Extended Bose–Hubbard model on the square lattice at filling 1/2

Each site of the infinite square lattice holds any number of bosons, n = b†b. A site has 4 neighbours.
H = −Σ_⟨ij⟩ K_ij + 4 Σ_⟨ij⟩ n_i n_j + Σ u_i, with K_ij = b_i†b_j + h.c. and u = 15n(n − 1).
Bound e, the lowest energy per site at mean density ⟨n⟩ = 1/2.

Bounds and percentage ranges are rounded outwards (lower ends down, upper ends up). Gaps and other percentages come from the printed numbers.

Anderson's bound writes H as a sum of overlapping cluster Hamiltonians h, each at least its lowest level. Single bonds need no chemical potential here. Each h conserves N = Σ n, so small N can be diagonalized (levels at or near the minimum are rounded down, to certified floors). For the tail of large N, h is bounded by a sum of one-site floors, since ±K_ij ≤ n_i + n_j, and n_i n_j ≥ 0.
A bond has h = −K₁₂ + 4n₁n₂ + ¼(u₁ + u₂). On |1, 1⟩, |2, 0⟩ (symmetrized) it is [4, −2; −2, 15/2]. For N = 0…2 the lowest levels are 0, −1.0001, 3.092. For whole n the floor is 3.75n² − 4.75n ≥ 5n − 6 on each end, so h ≥ 5N − 12, which is at least 3 from N = 3 on. So e ≥ 2 × (−1.0001) ≥ −2.001.

For the star of bonds around a site, let h be 0.37u − 3.61n at the centre, plus the mean of 0.63u − 3.61n − 2K + 8n n_centre over its 4 neighbours. For N = 0…4 the lowest levels are 0, −3.9393, −3.662, −3.592, −3.935, and none is below −1.107 from there to N = 7. For whole n the floor is 5.55n² − 11.16n ≥ 3n − 8.61 on the centre and 2.3625n² − 3.765n ≥ 3n − 4.4025 on each of 4 tips, so h ≥ 3N − 26.22, which is at least −2.22 from N = 8 on. The stars add up to H with u replaced by u − 7.22n, so e ≥ 3.61 − 3.9393 ≥ −0.330.

Trial states bound e from above. The best Gutzwiller product of one-site states that was found has n = 1 on 1 of 2 sites, and n = 0 on 1 of 2 sites. On-site energy 0, neighbours' interaction 0 and hopping 0 give, allowing 0.001 for rounding errors, e ≤ 0.001. Products of clusters of 2 sites, holding 1/4 of the bonds, give −0.041. Those of 4 sites, holding 1/2 of the bonds, give −0.085.

In the table, a cluster's bonds first have equal weights within a class, each with its share of its ends. Then each u, n, K_ij and n_i n_j gets its own weight. The chemical potential is optimized for every entry. Sectors up to the listed N are certified one by one, on symmetric states, which hold the lowest level by Perron–Frobenius. A double star is a bond and every bond that touches it. 'With all neighbours' adds every adjacent site, and all bonds among them. Gaps from the reweighted bounds to −0.085 are relative to T = 0.174, the size of the hopping energy in the cluster product.
clusters | sites | N ≤ | states in the largest sector | e ≥ (equal) | e ≥ (reweighted) | gap | seconds
bonds | 2 | 24 | 13 | −2.001 | −2.001 | 1101% | 0.05
4-rings | 4 | 6 | 16 | −0.786 | −0.786 | 403% | 0.03
stars | 5 | 8 | 53 | −0.329 | −0.327 | 139% | 0.08
two 4-rings on one bond | 6 | 9 | 518 | −0.529 | −0.406 | 184% | 0.3
double stars | 8 | 14 | 4406 | −0.317 | −0.251 | 95% | 1
bonds with all neighbours | 8 | 14 | 30084 | −0.376 | −0.249 | 94% | 8

Once averaged over the lattice's symmetries, a state has the same ⟨n⟩, ⟨u⟩ and ⟨K⟩ throughout each class, and reweighting exploits that. The optimum of the equally weighted bonds with all neighbours has these uncertified averages:
part | averages | its best share of the class's u or K
α: 2 sites of degree 4 | ⟨n⟩ = 0.50, ⟨u⟩ = 0.043 | 0.62
β: 2 sites of degree 1 | ⟨n⟩ = 0.50, ⟨u⟩ = 0.018 | 0.12
γ: 4 sites of degree 2 | ⟨n⟩ = 0.50, ⟨u⟩ = 0.037 | 0.26
1 bond α–α | ⟨K⟩ = 0.28 | 0.11
2 bonds α–β | ⟨K⟩ = 0.50 | 0.30
4 bonds α–γ | ⟨K⟩ = 0.32 | 0.56
2 bonds γ–γ | ⟨K⟩ = 0.64 | 0.03
After reweighting, ⟨u⟩ = 0.035 on sites and ⟨K⟩ = 0.32 on bonds. Leaving the weights of n, of u or of the bonds unoptimized gives −0.287, −0.254 or −0.376. With all weights free, also making equivalent sites agree on every P(n) up to n = 4 adds nothing visible. At the reweighted optimum (−0.249) the 8-site cluster has N = 4, and P(n) ≈ 0.501, 0.498, 0.001, <0.001, … on a site of degree 4, against 0.500, 0.500, <0.001, … in the cluster product. Thus −0.249 ≤ e ≤ −0.085, and the Gutzwiller bound is too high by 49% to 144% of T.

With the hopping scaled by s, using reweighted double stars:
s | e ≥ | Gutzwiller e ≤ | its largest |⟨b⟩|
1/4 | −0.012 | 0.001 | 0
1/2 | −0.051 | 0.001 | 0
3/4 | −0.126 | 0.001 | 0
5/4 | −0.447 | 0.001 | 0
3/2 | −0.723 | 0.001 | 0
2 | −1.425 | −0.545 | 0.62
As e is concave in s, the true hopping energy at s = 1 is at least (−0.723 + 0.085)/0.5 = −1.276 and at most (−0.085 + 0.012)/0.75 < −0.097.